Ground-state bootstrap of a double well coupled to three harmonic modes

On the whole of ℝ⁴, with ħ = 1, H = ½(p_x² + p_y² + p_z² + p_w²) + V and
  V = 0.5(x² − 2)² + 0.5(y − x/2)² + z² + x²z² + 0.25w² + 0.5x²w².
Bound the ground energy E₀ on both sides.

Bounds, including derived ones, are rounded outwards (lower ones down, upper ones up). Widths and growth factors come from the printed numbers, and keep two significant digits.

Expanded, V = 0.5x⁴ + x²z² + 0.5x²w² − 1.875x² − 0.5xy + 0.5y² + z² + 0.25w² + 2. The ground state is invariant under w → −w, z → −z and (x, y) → (−x, −y). The partial derivatives of V are
  V_x = 2x³ + 2xz² + xw² − 3.75x − 0.5y
  V_y = −0.5x + y
  V_z = 2x²z + 2z
  V_w = x²w + 0.5w
Stationarity, ⟨[H, O]⟩ = 0, gives
  O = xp_x: ⟨p_x²⟩ = 2⟨x⁴⟩ + 2⟨x²z²⟩ + ⟨x²w²⟩ − 3.75⟨x²⟩ − 0.5⟨xy⟩
  O = yp_y: ⟨p_y²⟩ = −0.5⟨xy⟩ + ⟨y²⟩
  O = zp_z: ⟨p_z²⟩ = 2⟨x²z²⟩ + 2⟨z²⟩
  O = wp_w: ⟨p_w²⟩ = ⟨x²w²⟩ + 0.5⟨w²⟩
  O = xp_y − yp_x: −2⟨x³y⟩ − 2⟨xyz²⟩ − ⟨xyw²⟩ − 0.5⟨x²⟩ + 4.75⟨xy⟩ + 0.5⟨y²⟩ = 0
So E₀ = ⟨ε⟩, with ε = 1.5x⁴ + 3x²z² + 1.5x²w² − 3.75x² − xy + y² + 2z² + 0.5w² + 2.

Every state has ⟨O†O⟩ ≥ 0, and the ground state also has ⟨O†[H, O]⟩ ≥ 0, as O cannot lower its energy. For O = ∂_x + W, with a polynomial W, these are ⟨P⟩ ≥ 0 and ⟨N⟩ ≥ 0, where
  P = xV_x + W² − W_x, N = ½V_xx − 2WV_x + 0.5|∇W|², and likewise in the other variables.

From below:
  O = ∂_x + 0.4x − 0.4y: P₁ = 2x⁴ + 2x²z² + x²w² − 3.59x² − 0.82xy + 0.16y² − 0.4
  O = ∂_y − 0.4x + 0.9y: P₂ = 0.16x² − 1.22xy + 1.81y² − 0.9
  O = ∂_z + 1.4z: P₃ = 2x²z² + 3.96z² − 1.4
  O = ∂_w + 0.7w: P₄ = x²w² + 0.99w² − 0.7
  ε − 0.5P₁ − 0.5P₂ − 0.5P₃ − 0.5P₄ = 0.5x⁴ + x²z² + 0.5x²w² − 2.035x² + 0.02xy + 0.015y² + 0.02z² + 0.005w² + 3.7
This equals 1.56 + 0.02z² + x²z² + 0.005w² + 0.5x²w² + Σ vᵀGv, where the positive pivots of G's Gaussian elimination show that it is a sum of squares:
  v = (x², 1), G = [0.5, −1.022; −1.022, 2.14], pivots ≈ 0.50, 0.051
  v = (y, x), G = [0.015, 0.01; 0.01, 0.009], pivots ≈ 0.015, 0.0023
Hence E₀ ≥ 1.56.

Give weight 1 to x, z and w and weight 2 to y and each momentum. Both conditions, for all O up to a total weight, and stationarity, for products of two such O, form a semidefinite program in the moments. Its least and greatest ⟨H⟩ bound E₀, and its duals are checked exactly. The width between the bounds is relative to the zero-point energy, E₀ − min V ≈ 3.32.

constraints | free moments | lower | upper | width | seconds
⟨V⟩ with position moments only | 11 | 0 | none | — | 0.1
weight 2, without ⟨O†[H, O]⟩ ≥ 0 | 11 | 1.67 | none | — | 0.2
weight 2 (15 operators) | 11 | 1.67 | 3.91 | 0.67 | 0.3
weight 3 (40 operators) | 39 | 3.259 | 3.59 | 0.10 | 0.6
weight 4 (100 operators) | 90 | 3.32422 | 3.338 | 0.0042 | 4
weight 5 (216 operators) | 220 | 3.324789 | 3.324862 | 2.2×10⁻⁵ | 53

Trial states give E₀ ≤ 3.43 (Hartree product) and E₀ ≤ 3.324801 (26 oscillator states a variable). The bootstrap's upper bound passes the first at weight 4.

With constraints left out at weight 4, each bound's distance from the opposite end of the best interval, [3.324789, 3.324801], grows by the factor in brackets:

restriction | lower | upper
momenta appear in no product | 3.234 (×160) | 3.76 (×33)
no O above weight 2 mixes variables | 3.249 (×130) | 3.58 (×19)
⟨O†O⟩ only without momenta | 3.20 (×210) | 3.45 (×9.5)
no O of weight 4 acts on x | 3.271 (×93) | 3.50 (×13)
no O of weight 4 acts on z | 3.3209 (×6.7) | 3.403 (×5.9)

The same constraints bound other means. The further columns are uncertified.

mean of | certified at weight 4 | a loose optimum at weight 2, without ⟨O†[H, O]⟩ ≥ 0 | Hartree product state
x² | [0.916, 0.945] | 2.026 | 0.81
y² | [0.632, 0.644] | 0.88 | 0.50
z² | [0.2650, 0.2673] | 0.35 | 0.26
w² | [0.4443, 0.4500] | 0.71 | 0.44
xy | [0.312, 0.332] | 0.82 | 0 within 10⁻⁴
z²w² | [0.1212, 0.1240] | not fixed | 0.11
y²w² | [0.2754, 0.2778] | not fixed | 0.22
x⁴ | [1.686, 1.753] | 4.105 | 1.37
p_x² | [0.548, 0.588] | 0.20 | 0.48

The loose optimum has ⟨x⁴⟩/⟨x²⟩² = 1.00, as if |x| took a single value, while the true ratio is in [1.88, 2.09]. O = x + 0.42y − 0.1x³ − 0.04xz² − 0.04xw² has zero mean, ⟨O[H, O]⟩ ≤ 0.3697 and ⟨O²⟩ ≥ 0.9076, so E₁ − E₀ ≤ 0.408 (diagonalization gives 0.384). The variance of y is at least 0.632, so the dipole sum rule makes its polarizability at least 4 × 0.632² ≥ 1.597.